A particle in a polyiamond of 16 triangles

▲A ▼B ▲C ▼D ▲E ▼F ▲G
▼H ▲I ▼J ▲K ▼L ▲M ··
·· ▼N ·· ▼O ▲P ·· ··

These equilateral triangles of side 1 are joined along their common edges. Bound the lowest eigenvalue λ₁ of the continuum −∇² with hard walls. Is the uncorrected Crouzeix–Raviart level a lower bound?

Bounds are rounded outwards (lower ones down, upper ones up), and the tabulated levels μ are rounded down. Gaps and percentages come from the printed numbers.

The area is 4√3, so Faber–Krahn gives λ₁ ≥ 2.622. Along the three lattice directions, chord lengths ℓ are at most (4, 3, 3) in C; (3, 3, 3) in J and K; (4, 3, 2) in B, D and E. Each chord costs at least π²/ℓ², |∇ψ|² is 2/3 of the three squared derivatives' sum, and no triangle, listed or not, has a smaller Σ1/ℓ² than the first, so λ₁ ≥ (2π²/3)(1/16 + 1/9 + 1/9) ≥ 1.873.

Crouzeix–Raviart functions are linear on each triangle and match only at edge midpoints. Their lowest level μ obeys μu = 16u − 4s, where s sums u over the other edges of an edge's two triangles. By Collatz–Wielandt, the largest s/u for any positive u on the 17 inner edges bounds μ from below:

edge | u | s | s/u ≤
AB | 20 | 18 + 46 = 64 | 3.200
AH | 18 | 20 + 38 = 58 | 3.223
BC | 46 | 20 + 52 + 78 = 150 | 3.261
CD | 52 | 46 + 78 + 46 = 170 | 3.270
CJ | 78 | 46 + 52 + 72 + 85 = 255 | 3.270
DE | 46 | 52 + 37 + 61 = 150 | 3.261
EF | 37 | 46 + 61 + 12 = 119 | 3.217
EL | 61 | 46 + 37 + 74 + 42 = 199 | 3.263
FG | 12 | 37 | 3.084
HI | 38 | 18 + 72 + 34 = 124 | 3.264
IJ | 72 | 78 + 38 + 34 + 85 = 235 | 3.264
IN | 34 | 38 + 72 = 110 | 3.236
JK | 85 | 78 + 72 + 74 + 54 = 278 | 3.271
KL | 74 | 61 + 85 + 54 + 42 = 242 | 3.271
KO | 54 | 85 + 74 + 17 = 176 | 3.260
LM | 42 | 61 + 74 = 135 | 3.215
OP | 17 | 54 | 3.177

So μ ≥ 16 − 4×278/85 = 248/85, from JK. Liu's bound 1/λ₁ ≤ 1/μ + (0.1893h)² allows for what such functions miss on triangles of side h. With h = 1 it gives λ₁ ≥ 2.641. From above, take a continuous piecewise linear ψ with these values on the lattice with h = 1/2, where dots lie on the wall:

     ·   ·   ·   ·   ·   ·   ·
   ·   7  12  13  10   5   1   ·
 ·   7  15  19  18  11   ·   ·   ·
   ·   9  14  15  12   5   ·
     ·   5   ·   6   ·   ·   ·
       ·   ·   ·   1   ·
         ·       ·   ·   ·

With Σψ² = 2301 and Σψψ′ = 5234 over neighbouring pairs, λ₁ ≤ 32(6903 − 5234)/(6903 + 5234) ≤ 4.401. On finer meshes, the same two methods give:

h | edges | μ | lower | upper | gap/upper | time
1/2 | 82 | 3.48557 | 3.380 | 4.396 | 23% | 6 ms
1/4 | 356 | 3.697 | 3.666 | 4.029 | 9.0% | 10 ms
1/8 | 1480 | 3.781 | 3.773 | 3.912 | 3.6% | 30 ms
1/16 | 6032 | 3.81628 | 3.8142 | 3.8691 | 1.4% | 0.2 s (also bounding λ₂ to λ₅)

Given λ₂ ≥ 7.23 from the last mesh, Lehmann–Goerisch with 1593 quartic functions narrows this to 3.84129 ≤ λ₁ ≤ 3.84156.

At h = 1, μ ≈ 2.960. With λ₁ ≈ 3.8414, and from h = 1 to 1/16, μ/λ₁ − 1 is −23%, −9.3%, −3.8%, −1.6% and −0.65%. So μ isn't seen to exceed λ₁ on these meshes, though only Liu's term guarantees a bound. That term accounts for 23% of the slack at h = 1/2 and 7.6% at 1/16.